Sums of squares for a spin-½ chain with XXZ, ZXX, XZX, X and Z terms

Each site n ∈ ℤ has a spin ½, with Pauli matrices Xₙ, Yₙ, Zₙ, and

H = Σₙ [−XₙXₙ₊₁Zₙ₊₂ − ZₙXₙ₊₁Xₙ₊₂ + XₙZₙ₊₁Xₙ₊₂ + 0.5 Xₙ − 0.25 Zₙ].

Bound the ground-state energy per site, e, by writing H as a constant plus squares.

Bounds are rounded outwards (lower ones down, upper ones up). Gaps come from the printed numbers, unless stated otherwise.

Term by term, e ≥ −3.75. Anticommuting terms do better, with a term shared among its translates where that helps: (−0.5X₁X₂Z₃ − 0.5X₂X₃Z₄ − 0.25Z₂)² = 0.5625, (X₁Z₂X₃ + 0.5X₂)² = 1.25 and (−(1/3)Z₁X₂X₃ − (1/3)Z₂X₃X₄ − (1/3)Z₃X₄X₅)² = 1/3, so e ≥ −0.75 − √1.25 − √(1/3) ≥ −2.446.

A square A†A has a nonnegative mean, and a Pauli string's lies in [−1, 1]. Write ≃ for equality once summed over translates.
A = 12 − 4Z₂ − 7X₁X₂Z₃ + 6X₁Z₂X₃ − 9X₂X₃Z₄ + 4Z₂X₃X₄ has A†A = 342 − 96Z₂ − 84Y₂Y₃ − 32X₃X₄ − 48X₁X₃ − 72Y₂Y₄ + 48X₁X₄ − 168X₁X₂Z₃ + 144X₁Z₂X₃ − 216X₂X₃Z₄ + 96Z₂X₃X₄ − 56X₁Y₂Y₃X₄ ≃ 342 − 96Z₁ − 32X₁X₂ − 84Y₁Y₂ − 48X₁X₃ − 72Y₁Y₃ + 48X₁X₄ − 384X₁X₂Z₃ + 144X₁Z₂X₃ + 96Z₁X₂X₃ − 56X₁Y₂Y₃X₄.
B = 5 + X₂ + 2X₄ + 2X₁Z₂X₃ − 2X₂X₃Z₄ + 2X₂Z₃X₄ has B†B = 42 + 10X₂ + 20X₄ + 8X₂Z₃ − 4X₃Z₄ − 8Y₃Y₄ + 4Z₃X₄ + 4X₂X₄ + 20X₁Z₂X₃ − 20X₂X₃Z₄ + 20X₂Z₃X₄ + 8X₁Y₂Y₃X₄ + 8X₁Z₂X₃X₄ ≃ 42 + 30X₁ + 4X₁Z₂ − 8Y₁Y₂ + 4Z₁X₂ + 4X₁X₃ − 20X₁X₂Z₃ + 40X₁Z₂X₃ + 8X₁Y₂Y₃X₄ + 8X₁Z₂X₃X₄.
C = 12 + 2X₂ − Z₃ + 7X₁Z₂X₃ − 3X₂X₃Z₄ − 3X₂Z₃X₄ − 4Z₂X₃X₄ − 7Z₃X₄X₅ has C†C = 281 + 48X₂ − 24Z₃ − 4X₂Z₃ + 24Y₂Y₃ − 12X₃Z₄ + 18Y₃Y₄ − 12Z₃X₄ + 14X₄X₅ + 6X₂X₄ + 24Y₂Y₄ − 56X₁X₄ + 42X₂X₅ + 168X₁Z₂X₃ − 72X₂X₃Z₄ − 72X₂Z₃X₄ − 96Z₂X₃X₄ − 168Z₃X₄X₅ − 42X₁Y₂Y₃X₄ + 42X₂Y₃Y₄X₅ − 28X₂Z₃X₄X₅ ≃ 281 + 48X₁ − 24Z₁ + 14X₁X₂ − 16X₁Z₂ + 42Y₁Y₂ − 12Z₁X₂ + 6X₁X₃ + 24Y₁Y₃ − 14X₁X₄ − 72X₁X₂Z₃ + 96X₁Z₂X₃ − 264Z₁X₂X₃ − 28X₁Z₂X₃X₄.
The summand of H is then ≃ 0.00129 A†A + 0.0099 B†B + 0.00426 C†C − 2.05404 − 0.00148 X₁ − 0.02392 Z₁ − 0.01836 X₁X₂ + 0.02856 X₁Z₂ + 0.00864 Y₁Y₂ + 0.01152 Z₁X₂ − 0.00324 X₁X₃ − 0.00936 Y₁Y₃ − 0.00228 X₁X₄ + 0.00008 X₁X₂Z₃ + 0.00928 X₁Z₂X₃ + 0.0008 Z₁X₂X₃ − 0.00696 X₁Y₂Y₃X₄ + 0.04008 X₁Z₂X₃X₄, so e ≥ −2.2186, after subtracting the sizes of the leftover strings.

Matrix-product states of bond dimension χ give e ≤ −1.592 (χ = 2), −1.676 (χ = 4), −1.689 (χ = 8), −1.692 (χ = 16) and −1.693 (χ = 32). From its unrounded means, the best has ⟨A†A⟩ = 73, ⟨B†B⟩ = 10.1 and ⟨C†C⟩ = 43.778. With their weights these contribute 0.094 + 0.100 + 0.186 = 0.380 to its excess of about 0.526 over −2.2186, and the leftover strings the rest. The best product state found has −1.226, which puts the correlation energy at about 0.467. Gaps to −1.693 below are fractions of that.

A semidefinite program finds the best squares built from all strings, of limited length, in a window of sites, with leftover terms of H bounded by their size:

most factors | most sites spanned | window | strings | e ≥ | gap | time
1 | 1 | 4 | 13 | −3.560 | 400% | 0.02 s
1 | 1 | 12 | 37 | −3.560 | 400% | 0.03 s
2 | 2 | 4 | 40 | −2.173 | 103% | 0.04 s
2 | 2 | 10 | 112 | −2.147 | 97% | 0.5 s
2 | 3 | 6 | 100 | −1.905 | 45% | 0.3 s
3 | 3 | 4 | 112 | −1.909 | 46% | 0.2 s
3 | 3 | 6 | 208 | −1.899 | 44% | 2 s
2 | 3 | 10 | 184 | −1.862 | 36% | 3 s

So −1.862 ≤ e ≤ −1.693. The lower bound comes from the row (2, 3, 10), by a separate certificate that is not printed. The row (2, 3, 6) falls from −1.905 to −1.933 when the squares may not use Zₙ anywhere, −1.931 without XₙXₙ₊₂, −1.930 without XₙXₙ₊₁, −1.919 without Xₙ, −1.911 without XₙYₙ₊₁ and −1.911 without YₙXₙ₊₁. Dropping XₙZₙ₊₁ or ZₙXₙ₊₁ alone widens its unrounded gap by under 2%. Other strings, which it uses no more than these, were not tested.

uncertified mean | best row's optimum | trial state
XₙXₙ₊₁Zₙ₊₂ | 0.551 | 0.462
ZₙXₙ₊₁Xₙ₊₂ | 0.551 | 0.462
XₙZₙ₊₁Xₙ₊₂ | −0.683 | −0.665
Xₙ | −0.076 | −0.089
Zₙ | 0.149 | 0.236
XₙXₙ₊₁ | 0.119 | 0.203
XₙZₙ₊₁ | 0.002 | 0.001
YₙYₙ₊₁ | −0.514 | −0.454
ZₙXₙ₊₁ | 0.002 | 0.001